Temple's inequality for two electrons on an open chain of four sites

The bonds ⟨ij⟩ are 1–2, 2–3, 3–4. An up and a down electron hop with amplitude −t, and have energy U on the same site and V on bonded sites. Enclose the lowest eigenvalue E₀ for
  (a) t = 1; U = −2; V = 2
  (b) t = 1; U = 2; V = 3
  (c) t = 1; U = 4; V = −2

Bounds on energies and overlaps are rounded outwards (lower ones down, upper ones up). Percentages come from the rounded numbers as printed.

(a) Let ψ depend on the particles' sites, in the order named. No off-diagonal element is positive, so by Perron–Frobenius some ground state is nonnegative and has every symmetry. Up to the site permutation (1 4)(2 3), and exchanging the electrons, the amplitudes (with their weights) are ψ₁ on [1,1] (2), ψ₂ on [1,2] (4), ψ₃ on [1,3] (4), ψ₄ on [1,4] (2), ψ₅ on [2,2] (2), ψ₆ on [2,3] (2). The weight w counts the configurations that share an amplitude. H is symmetric for the squared norm Σ wψ², and ⟨H⟩ = Σ wψ(Hψ)/Σ wψ². On the amplitudes, H acts as
  (Hψ)₁ = −2ψ₁ − 2ψ₂
  (Hψ)₂ = −ψ₁ + 2ψ₂ − ψ₃ − ψ₅
  (Hψ)₃ = −ψ₂ − ψ₄ − ψ₆
  (Hψ)₄ = −2ψ₃
  (Hψ)₅ = −2ψ₂ − 2ψ₅ − 2ψ₆
  (Hψ)₆ = −2ψ₃ − 2ψ₅ + 2ψ₆

Delete row and column 5. What is left maps (5, 2, 2, 2, 1) to (−14, −3, −5, −4, −2), so none of its levels is below the smallest entry-by-entry ratio of the second vector to the first (Barta). By interlacing, the second level of these equations is at least β = −14/5. Then ⟨(H − E₀)(H − β)⟩ ≥ 0 gives E₀ ≥ ⟨H⟩ − σ²/(β − ⟨H⟩), for a state of variance σ² with ⟨H⟩ < β (Temple), while E₀ ≤ ⟨H⟩.

ψ = (1, 1, 1, 1, 4, 2) has Hψ = (−4, −4, −4, −2, −14, −6), and
  ⟨ψ|ψ⟩ = 2 + 4 + 4 + 2 + 32 + 8 = 52
  ⟨ψ|Hψ⟩ = −8 − 16 − 16 − 4 − 112 − 24 = −180
  ⟨Hψ|Hψ⟩ = 32 + 64 + 64 + 8 + 392 + 72 = 632
So ⟨H⟩ = −180/52 = −45/13 ≤ −3.4615 and σ² = 632/52 − (180/52)² ≈ 0.1716. In terms of the three sums, Temple's bound is (β⟨ψ|Hψ⟩ − ⟨Hψ|Hψ⟩)/(β⟨ψ|ψ⟩ − ⟨ψ|Hψ⟩), so E₀ ≥ [−(14/5)·(−180) − 632]/[−(14/5)·52 + 180] = −160/43 ≥ −3.7210.

ψ = (6, 5, 4, 2, 16, 7) has Hψ = (−22, −16, −14, −8, −56, −26), and
  ⟨ψ|ψ⟩ = 72 + 100 + 64 + 8 + 512 + 98 = 854
  ⟨ψ|Hψ⟩ = −264 − 320 − 224 − 32 − 1792 − 364 = −2996
  ⟨Hψ|Hψ⟩ = 968 + 1024 + 784 + 128 + 6272 + 1352 = 10528
So ⟨H⟩ = −2996/854 = −214/61 ≤ −3.5081 and σ² = 10528/854 − (2996/854)² ≈ 0.0204. Then E₀ ≥ [−(14/5)·(−2996) − 10528]/[−(14/5)·854 + 2996] = −191/54 ≥ −3.5371. This state's squared overlap with the ground state is at least (β − ⟨H⟩)/(β − E₀) (Eckart), and so by the lower bound at least 0.960.

Hence −3.5371 ≤ E₀ ≤ −3.5081, a gap of 1.9% of the trial energy's depth below the best unsymmetrized configuration (at −2). Numerically (uncertified) E₀ ≈ −3.5122, so the lower bound has 86% of the slack.

(b) Now
  (Hψ)₁ = 2ψ₁ − 2ψ₂
  (Hψ)₂ = −ψ₁ + 3ψ₂ − ψ₃ − ψ₅
  (Hψ)₃ = −ψ₂ − ψ₄ − ψ₆
  (Hψ)₄ = −2ψ₃
  (Hψ)₅ = −2ψ₂ + 2ψ₅ − 2ψ₆
  (Hψ)₆ = −2ψ₃ − 2ψ₅ + 3ψ₆

Delete row and column 3. What is left maps (3, 3, 1, 5, 3) to (0, 1, 0, −2, −1), so β = −2/5.

ψ = (1, 1, 4, 4, 2, 2) has Hψ = (0, −4, −7, −8, −2, −6), and
  ⟨ψ|ψ⟩ = 2 + 4 + 64 + 32 + 8 + 8 = 118
  ⟨ψ|Hψ⟩ = −16 − 112 − 64 − 8 − 24 = −224
  ⟨Hψ|Hψ⟩ = 64 + 196 + 128 + 8 + 72 = 468
So ⟨H⟩ = −224/118 = −112/59 ≤ −1.8983 and σ² = 468/118 − (224/118)² ≈ 0.3625. Then E₀ ≥ [−(2/5)·(−224) − 468]/[−(2/5)·118 + 224] = −473/221 ≥ −2.1403.

ψ = (2, 5, 15, 15, 7, 9) has Hψ = (−6, −9, −29, −30, −14, −17), and
  ⟨ψ|ψ⟩ = 8 + 100 + 900 + 450 + 98 + 162 = 1718
  ⟨ψ|Hψ⟩ = −24 − 180 − 1740 − 900 − 196 − 306 = −3346
  ⟨Hψ|Hψ⟩ = 72 + 324 + 3364 + 1800 + 392 + 578 = 6530
So ⟨H⟩ = −3346/1718 = −1673/859 ≤ −1.9476 and σ² = 6530/1718 − (3346/1718)² ≈ 0.0077. Then E₀ ≥ [−(2/5)·(−3346) − 6530]/[−(2/5)·1718 + 3346] ≥ −1.9527. This state's squared overlap with the ground state is at least 0.996.

Hence −1.9527 ≤ E₀ ≤ −1.9476, a gap of 0.26% of the trial energy's depth below the best unsymmetrized configuration (at 0). Numerically E₀ ≈ −1.94935, so the lower bound has 66% of the slack.

(c) Now
  (Hψ)₁ = 4ψ₁ − 2ψ₂
  (Hψ)₂ = −ψ₁ − 2ψ₂ − ψ₃ − ψ₅
  (Hψ)₃ = −ψ₂ − ψ₄ − ψ₆
  (Hψ)₄ = −2ψ₃
  (Hψ)₅ = −2ψ₂ + 4ψ₅ − 2ψ₆
  (Hψ)₆ = −2ψ₃ − 2ψ₅ − 2ψ₆

Delete row and column 3. What is left maps (1, 3, 1, 2, 4) to (−2, −9, 0, −6, −12), so β = −3.

ψ = (1, 2, 2, 1, 2, 4) has Hψ = (0, −9, −7, −4, −4, −16), and
  ⟨ψ|ψ⟩ = 2 + 16 + 16 + 2 + 8 + 32 = 76
  ⟨ψ|Hψ⟩ = −72 − 56 − 8 − 16 − 128 = −280
  ⟨Hψ|Hψ⟩ = 324 + 196 + 32 + 32 + 512 = 1096
So ⟨H⟩ = −280/76 = −70/19 ≤ −3.6842 and σ² = 1096/76 − (280/76)² ≈ 0.8476. Then E₀ ≥ [−3·(−280) − 1096]/[−3·76 + 280] = −64/13 ≥ −4.9231.

ψ = (2, 7, 6, 3, 5, 12) has Hψ = (−6, −27, −22, −12, −18, −46), and
  ⟨ψ|ψ⟩ = 8 + 196 + 144 + 18 + 50 + 288 = 704
  ⟨ψ|Hψ⟩ = −24 − 756 − 528 − 72 − 180 − 1104 = −2664
  ⟨Hψ|Hψ⟩ = 72 + 2916 + 1936 + 288 + 648 + 4232 = 10092
So ⟨H⟩ = −2664/704 = −333/88 ≤ −3.7840 and σ² = 10092/704 − (2664/704)² ≈ 0.0159. Then E₀ ≥ [−3·(−2664) − 10092]/[−3·704 + 2664] = −175/46 ≥ −3.8044. This state's squared overlap with the ground state is at least 0.974.

Hence −3.8044 ≤ E₀ ≤ −3.7840, a gap of 1.1% of the trial energy's depth below the best unsymmetrized configuration (at −2). Numerically E₀ ≈ −3.7861, so the lower bound has 90% of the slack.